When does a Dirac level dive? Critical couplings of the softened Coulomb field r/(r² + 0.01) in two dimensions

In the continuum in two dimensions (ħ = c = 1, unit mass), the radial Dirac equations are G′ + κG/r = (1 + E − V)F and F′ − κF/r = (1 − E + V)G. Here V = −ζf, with f = r/(r² + 0.01). For κ = −1/2, 1/2 and −3/2, bound the ζ at which the lowest level reaches the lower continuum, E = −1. Errors are relative to that ζ.

Bounds are rounded outwards (lower ones down, upper ones up). Errors come from the printed numbers.

At E = −1, eliminating F leaves the form ∫[(G′ + κG/r)²/(ζf) + (2 − ζf)G²] dr, which is positive until the level dives. Completing the square with any y(r) gives ζ ≥ inf L, where L = (2 + y′ − 2κy/r)/((1 + y²)f). Setting the form to zero for a trial G, with averages in G², gives ζ ≤ (1 + √(1 + PK))/P, with P = ⟨f⟩ and K = ⟨(G′/G + κ/r)²/f⟩. From a simple start, and with coefficients from convex optimization, each step adds the term that does best and can be rounded and proved in interval arithmetic, with near ties going to the shorter formula. A few of the others, picked by rank, are compared with it, using unrounded and uncertified optima. The tables give L at a few radii, the lower bound's error, and the time to round and prove it. Errors are measured from the middle of a validated node count's interval.

Take κ = −1/2.
1. With y = 0.7, L = (2 + 0.7/r)/(1.49f) ≥ 0.92, tightest at r ≈ 0.21.
2. Adding e^(−2r) removes 86% of the error. That gain would be 99.5% as large with r/√(0.25 + r²) and 56% with r e^(−10r). With y = 1.59 − 1.59e^(−2r), y′ + y/r = 1.59/r + 1.59(2 − 1/r)e^(−2r) and L ≥ 1.314, tightest at r ≈ 0.16 and 0.79.
3. Adding r e^(−20r) removes 69% of the error. That gain would be 77% as large with r/(0.0025 + r²) and 3.2% with 1/(0.5 + r). With y = 1.51 − 1.503e^(−2r) − 4.9r e^(−20r), y′ + y/r = 1.51/r + 1.503(2 − 1/r)e^(−2r) + (98r − 9.8)e^(−20r) and L ≥ 1.357, tightest at r ≈ 0.22 and 0.68.
4. Adding r/(0.01 + r²) removes 37% of the error. That gain would be 92% as large with r e^(−10r) and 52% with e^(−r). With y = 1.5 − 1.473e^(−2r) − 5.1r e^(−20r) − 0.005r/(0.01 + r²), y′ + y/r = 1.5/r + 1.473(2 − 1/r)e^(−2r) + 51(2r − 0.2)e^(−20r) − 1/(1 + 100r²)² and L ≥ 1.364, tightest at r ≈ 0.082, 0.21 and 0.66.
A node count gives 1.3761 < ζ < 1.3762.
step | L(0.04) | L(0.13) | L(0.3) | L(0.64) | L(2) | error | time
1 | 3.80 | 1.03 | 0.97 | 1.36 | 3.16 | 33% | 20 ms
2 | 2.283 | 1.325 | 1.350 | 1.323 | 1.656 | 4.5% | 0.1 s
3 | 1.505 | 1.371 | 1.362 | 1.358 | 1.753 | 1.4% | 0.2 s
4 | 1.371 | 1.366 | 1.368 | 1.365 | 1.769 | 0.88% | 0.2 s
G = √r e^(−2.3r) has P ≈ 2.72018 and K = ⟨2.3²/f⟩ = 2.54334, so ζ ≤ 1.403 (2.0%).

Take κ = 1/2.
1. With y = −0.7, L = (2 + 0.7/r)/(1.49f) ≥ 0.92, tightest at r ≈ 0.21.
2. Adding 1/√r removes 85% of the error. That gain would be 97% as large with 1/r. With y = 1.3 − 0.92/√r, y′ − y/r = −1.3/r + 1.38/r^(3/2) and L ≥ 1.7, tightest at r ≈ 0.15 and 0.60.
3. Adding r/(0.01 + r²) removes 73% of the error. That gain would be 79% as large with r/(0.1 + r). With y = 1.84 − 1.69/√r + 0.274r/(0.01 + r²), y′ − y/r = −1.84/r + 2.535/r^(3/2) − 5480r²/(1 + 100r²)² and L ≥ 1.798, tightest at r ≈ 0.093 and 0.29.
A node count gives 1.8342 < ζ < 1.8343.
step | L(0.04) | L(0.13) | L(0.29) | L(0.64) | L(2) | error | time
1 | 3.80 | 1.03 | 0.96 | 1.36 | 3.16 | 50% | 8 ms
2 | 3.46 | 1.73 | 1.77 | 1.71 | 2.59 | 7.3% | 80 ms
3 | 2.334 | 1.816 | 1.798 | 1.799 | 2.290 | 2.0% | 0.2 s
G = r^(3/2) e^(−3.4r) has P ≈ 2.01173 and K = ⟨(2/r − 3.4)²/f⟩ = 3.5768, so ζ ≤ 1.921 (4.7%). G = r⁴ e^(−17r^(1/3)) has P ≈ 2.19032 and K = ⟨(4.5/r − 17/(3r^(2/3)))²/f⟩ ≈ 3.78216, so ζ ≤ 1.848 (0.75%).

Take κ = −3/2.
1. With y = 0.8, L = (2 + 2.4/r)/(1.64f) ≥ 2.03, tightest at r ≈ 0.30.
2. Adding 1/(0.5 + r) removes 93% of the error. That gain would be 95% as large with e^(−2r). With y = 1.95 − 0.975/(0.5 + r), y′ + 3y/r = 5.85/r − 1.95(3 + 4r)/(r(1 + 2r)²) and L ≥ 2.35, tightest at r ≈ 0.24 and 0.62.
3. Adding r/(0.0025 + r²) removes 51% of the error. That gain would be 70% as large with r e^(−20r). With y = 1.9 − 0.91/(0.5 + r) − 0.0164r/(0.0025 + r²), y′ + 3y/r = 5.7/r − 1.82(3 + 4r)/(r(1 + 2r)²) − 26.24(1 + 200r²)/(1 + 400r²)² and L ≥ 2.363, tightest at r ≈ 0.20 and 0.58.
A node count gives 2.37553 < ζ < 2.37554.
step | L(0.09) | L(0.2) | L(0.37) | L(0.69) | L(1) | error | time
1 | 3.52 | 2.13 | 2.05 | 2.35 | 2.71 | 15% | 20 ms
2 | 2.719 | 2.356 | 2.355 | 2.351 | 2.378 | 1.1% | 0.1 s
3 | 2.440 | 2.364 | 2.369 | 2.366 | 2.400 | 0.53% | 0.7 s
G = r^(3/2) e^(−4.4r) has P ≈ 2.46279 and K = ⟨4.4²/f⟩ = 87824/9375 ≈ 9.36789, so ζ ≤ 2.399 (0.99%). G = r^(5/2) e^(−8.9√r) has P ≈ 2.40638 and K = ⟨(1/r − 4.45/√r)²/f⟩ ≈ 8.87867, so ζ ≤ 2.3809 (0.23%).

The local and trial bounds alone prove that κ = −1/2 dives before κ = 1/2, and prove that κ = 1/2 dives before κ = −3/2.